Order of two Bloch levels at X in a simple cubic lattice with space group Pm3̄n

A particle in the infinite continuum has H = −∇² + V, with

V = −0.4 C₁ + 0.4 C₂
C₁ = cos(x + y) + cos(x − y) + cyclic
C₂ = cos 2x cos y − cos 2x cos z + cyclic

Lengths are in units of a/2π and energies of (2πħ/a)²/2m, for a cube of side a. Reciprocal vectors G = (h, j, l) have integer entries, and |G|² = h² + j² + l².

At Bloch vector k = (1/2, 0, 0), sector A is even under (x, y, z) → (x, y, −z), and odd under (−x, y, z) and (x, −y, z). Sector B is even under (−x, y, z), and odd under (x, −y, z) and (x, −y, −z). Bound their lowest levels, E_A and E_B, and Δ = E_B − E_A. “+ cyclic” adds the two images, under x → y → z → x, of all the terms before it in its sum.

Bounds are rounded outwards (lower ones down, upper ones up), and each term in a sum's upper bound is rounded up. Percentages and bounds on Δ come from the printed numbers.

Term by term V ≥ −(0.4×6 + 0.4×6) = −4.8, and subdividing the cell proves V ≥ v = −2.41.

Sector A has symmetrized waves of kinetic energy 1.25, 2.25, 3.25, …, of which 15 are needed.

function | kinetic energy t | mean square
f₁ = sin(x/2) sin y | 1.25 | 1/4
f₂ = sin(x/2) sin y cos z | 2.25 | 1/8
f₃ = sin(3x/2) sin y | 3.25 | 1/4
f₄ = sin(3x/2) sin y cos z | 4.25 | 1/8
f₅ = sin(x/2) sin 2y | 4.25 | 1/4
f₆ = sin(x/2) sin 2y cos z | 5.25 | 1/8
f₇ = sin(x/2) sin y cos 2z | 5.25 | 1/8
f₈ = sin(3x/2) sin 2y | 6.25 | 1/4
f₉ = sin(3x/2) sin y cos 2z | 7.25 | 1/8
f₁₀ = sin(5x/2) sin y cos z | 8.25 | 1/8
f₁₁ = sin(x/2) sin 2y cos 2z | 8.25 | 1/8
f₁₂ = sin(x/2) sin 3y | 9.25 | 1/4
f₁₃ = sin(5x/2) sin 2y | 10.25 | 1/4
f₁₄ = sin(x/2) sin 3y cos z | 10.25 | 1/8
f₁₅ = sin(3x/2) sin 3y | 11.25 | 1/4

C₁f₁ = −f₂ + f₄ − (1/2) f₅ + f₆ + (1/2) f₈
C₂f₁ = −(1/4) f₁ − (1/2) f₂ + (1/4) f₃ + (1/2) f₄ − (1/2) f₇ − (1/4) f₈ + (1/2) f₉ − (1/2) f₁₀ − (1/2) f₁₁ + (1/4) f₁₂ + (1/4) f₁₃ + (1/2) f₁₄ − (1/4) f₁₅
Vf₁ = −0.1 f₁ + 0.2 f₂ + 0.1 f₃ − 0.2 f₄ + 0.2 f₅ − 0.4 f₆ − 0.2 f₇ − 0.3 f₈ + 0.2 f₉ − 0.2 f₁₀ − 0.2 f₁₁ + 0.1 f₁₂ + 0.1 f₁₃ + 0.2 f₁₄ − 0.1 f₁₅

So f₁ has energy θ = 1.25 − 0.1 = 1.15, and squared couplings (after normalization) w₂ = 0.2²/2 = 0.02, w₃ = 0.1² = 0.01, w₄ = 0.2²/2 = 0.02, w₅ = 0.2² = 0.04, w₆ = 0.4²/2 = 0.08, w₇ = 0.2²/2 = 0.02, w₈ = 0.3² = 0.09, w₉ = 0.2²/2 = 0.02, w₁₀ = 0.2²/2 = 0.02, w₁₁ = 0.2²/2 = 0.02, w₁₂ = 0.1² = 0.01, w₁₃ = 0.1² = 0.01, w₁₄ = 0.2²/2 = 0.02 and w₁₅ = 0.1² = 0.01. W = V − v is nonnegative with mean 2.31 in f₁, so Cauchy–Schwarz gives W ≥ |Wf₁⟩⟨Wf₁|/⟨f₁, Wf₁⟩ (Aronszajn). This rank-one term lifts the lowest level of −∇² + v from −1.16 to at least E, for any E between that and the next level, −0.16, at which Σ w/(t + v − E) ≤ 2.31²/(E + 1.16) − 2.31. At E = −0.17 the left side is 0.02/0.01 + 0.01/1.01 + 0.06/2.01 + 0.1/3.01 + 0.09/4.01 + 0.02/5.01 + 0.04/6.01 + 0.01/7.01 + 0.03/8.01 + 0.01/9.01 ≤ 2.000 + 0.010 + 0.030 + 0.034 + 0.023 + 0.004 + 0.007 + 0.002 + 0.004 + 0.002 = 2.116 and the right is at least 3.08, so E_A ≥ −0.17. V averages −0.2 in f₂, so f₁ + u f₂ has energy (1.15 + 0.2 u + 1.025 u²)/(1 + 0.5 u²), and u = −0.22 gives E_A ≤ 1.13.

Sector B starts at t = 1.25, 2.25, 3.25, …, of which 15 are needed.

function | t | mean square
g₁ = cos(x/2) sin y | 1.25 | 1/4
g₂ = cos(x/2) sin y cos z | 2.25 | 1/8
g₃ = cos(3x/2) sin y | 3.25 | 1/4
g₄ = cos(3x/2) sin y cos z | 4.25 | 1/8
g₅ = cos(x/2) sin 2y | 4.25 | 1/4
g₆ = cos(x/2) sin 2y cos z | 5.25 | 1/8
g₇ = cos(x/2) sin y cos 2z | 5.25 | 1/8
g₈ = cos(3x/2) sin 2y | 6.25 | 1/4
g₉ = cos(3x/2) sin y cos 2z | 7.25 | 1/8
g₁₀ = cos(5x/2) sin y cos z | 8.25 | 1/8
g₁₁ = cos(x/2) sin 2y cos 2z | 8.25 | 1/8
g₁₂ = cos(x/2) sin 3y | 9.25 | 1/4
g₁₃ = cos(5x/2) sin 2y | 10.25 | 1/4
g₁₄ = cos(x/2) sin 3y cos z | 10.25 | 1/8
g₁₅ = cos(3x/2) sin 3y | 11.25 | 1/4

C₁g₁ = g₂ + g₄ + (1/2) g₅ + g₆ + (1/2) g₈
C₂g₁ = (1/4) g₁ − (1/2) g₂ + (1/4) g₃ − (1/2) g₄ + (1/2) g₇ + (1/4) g₈ + (1/2) g₉ − (1/2) g₁₀ − (1/2) g₁₁ − (1/4) g₁₂ + (1/4) g₁₃ + (1/2) g₁₄ − (1/4) g₁₅
Vg₁ = 0.1 g₁ − 0.6 g₂ + 0.1 g₃ − 0.6 g₄ − 0.2 g₅ − 0.4 g₆ + 0.2 g₇ − 0.1 g₈ + 0.2 g₉ − 0.2 g₁₀ − 0.2 g₁₁ − 0.1 g₁₂ + 0.1 g₁₃ + 0.2 g₁₄ − 0.1 g₁₅

Here θ = 1.25 + 0.1 = 1.35, and w₂ = 0.6²/2 = 0.18, w₃ = 0.1² = 0.01, w₄ = 0.6²/2 = 0.18, w₅ = 0.2² = 0.04, w₆ = 0.4²/2 = 0.08, w₇ = 0.2²/2 = 0.02, w₈ = 0.1² = 0.01, w₉ = 0.2²/2 = 0.02, w₁₀ = 0.2²/2 = 0.02, w₁₁ = 0.2²/2 = 0.02, w₁₂ = 0.1² = 0.01, w₁₃ = 0.1² = 0.01, w₁₄ = 0.2²/2 = 0.02 and w₁₅ = 0.1² = 0.01. Now W has mean 2.51, and E = −0.21 lies between −1.16 and −0.16. The sum is 0.18/0.05 + 0.01/1.05 + 0.22/2.05 + 0.1/3.05 + 0.01/4.05 + 0.02/5.05 + 0.04/6.05 + 0.01/7.05 + 0.03/8.05 + 0.01/9.05 ≤ 3.600 + 0.010 + 0.108 + 0.033 + 0.003 + 0.004 + 0.007 + 0.002 + 0.004 + 0.002 = 3.773, against 2.51²/0.95 − 2.51 ≥ 4.121, so E_B ≥ −0.21. V averages 0.2 in g₂, so g₁ + u g₂ has energy (1.35 − 0.6 u + 1.225 u²)/(1 + 0.5 u²), and u = 0.48 gives E_B ≤ 1.21.

So far −1.34 ≤ Δ ≤ 1.38, which leaves the order open. Now let P project on a sector's n functions of least kinetic energy, listed above or not. Ritz's upper bound ignores the rest. Schur's lower bound keeps the couplings to them, but lowers V to −2.41 among them. Aronszajn's lowers W = V + 2.41 ≥ 0 to WP(PWP)⁻¹PW, and also bounds the second level, which Temple's inequality needs.

sector | n | Ritz (upper) | Schur | Aronszajn | Temple | (upper − best lower)/splitting | time
A | 1 | 1.15 | −0.18 | −0.17 | no bound | 2189% | 5 ms
A | 3 | 1.13 | 0.89 | 0.92 | 0.44 | 348% | 5 ms
A | 7 | 1.056 | 1.002 | 1.003 | 0.840 | 88% | 6 ms
A | 18 | 1.02547 | 1.02452 | 1.02454 | 1.01682 | 1.5% | 7 ms
A | 41 | 1.024752 | 1.024724 | 1.024724 | 1.024236 | 0.046% | 11 ms
A | 93 | 1.02472776 | 1.02472773 | 1.02472773 | 1.02472706 | 5.0×10⁻⁵% | 30 ms
B | 1 | 1.35 | −0.29 | −0.21 | no bound | 2587% | 5 ms
B | 3 | 1.21 | 0.90 | 0.93 | 0.30 | 464% | 5 ms
B | 7 | 1.104 | 1.074 | 1.075 | 0.992 | 48% | 6 ms
B | 18 | 1.0867 | 1.0845 | 1.0846 | 1.0718 | 3.5% | 6 ms
B | 41 | 1.085044 | 1.085027 | 1.085027 | 1.084796 | 0.028% | 9 ms
B | 93 | 1.08502967 | 1.08502962 | 1.08502962 | 1.08502878 | 8.3×10⁻⁵% | 24 ms

Hence 0.06030186 ≤ Δ ≤ 0.06030194, and A is lower. Among all the levels at this k (uncertified), E_A is shared by bands 5 and 6 and E_B is shared by bands 7 and 8.

First-order perturbation theory gives Δ = 0.2. Second order gives 1.15 − 0.02/1 − 0.01/2 − 0.06/3 − 0.1/4 − 0.09/5 − 0.02/6 − 0.04/7 − 0.01/8 − 0.03/9 − 0.01/10 ≈ 1.0474 for A, which is provably too high, by about 38% of |Δ|. For B it gives 1.35 − 0.18/1 − 0.01/2 − 0.22/3 − 0.1/4 − 0.01/5 − 0.02/6 − 0.04/7 − 0.01/8 − 0.03/9 − 0.01/10 ≈ 1.0500, which is provably too low, by about 58% of |Δ|.

Against E_A ≈ 1.0247, at n = 7 the Ritz value, 1.0555, is 0.0308 too high and the Schur bound, 1.0021, is 0.0226 too low. The omitted part of the state has mean kinetic energy 6.9 and mean potential −0.008 (uncertified), where the bound assumes −2.41. Giving every omitted function the least of their kinetic energies, 6.25, makes the Schur bound 0.9888, which multiplies its error by 1.6. Using the floor −4.8 instead makes the Schur bound 0.8465, which multiplies its error by 7.9.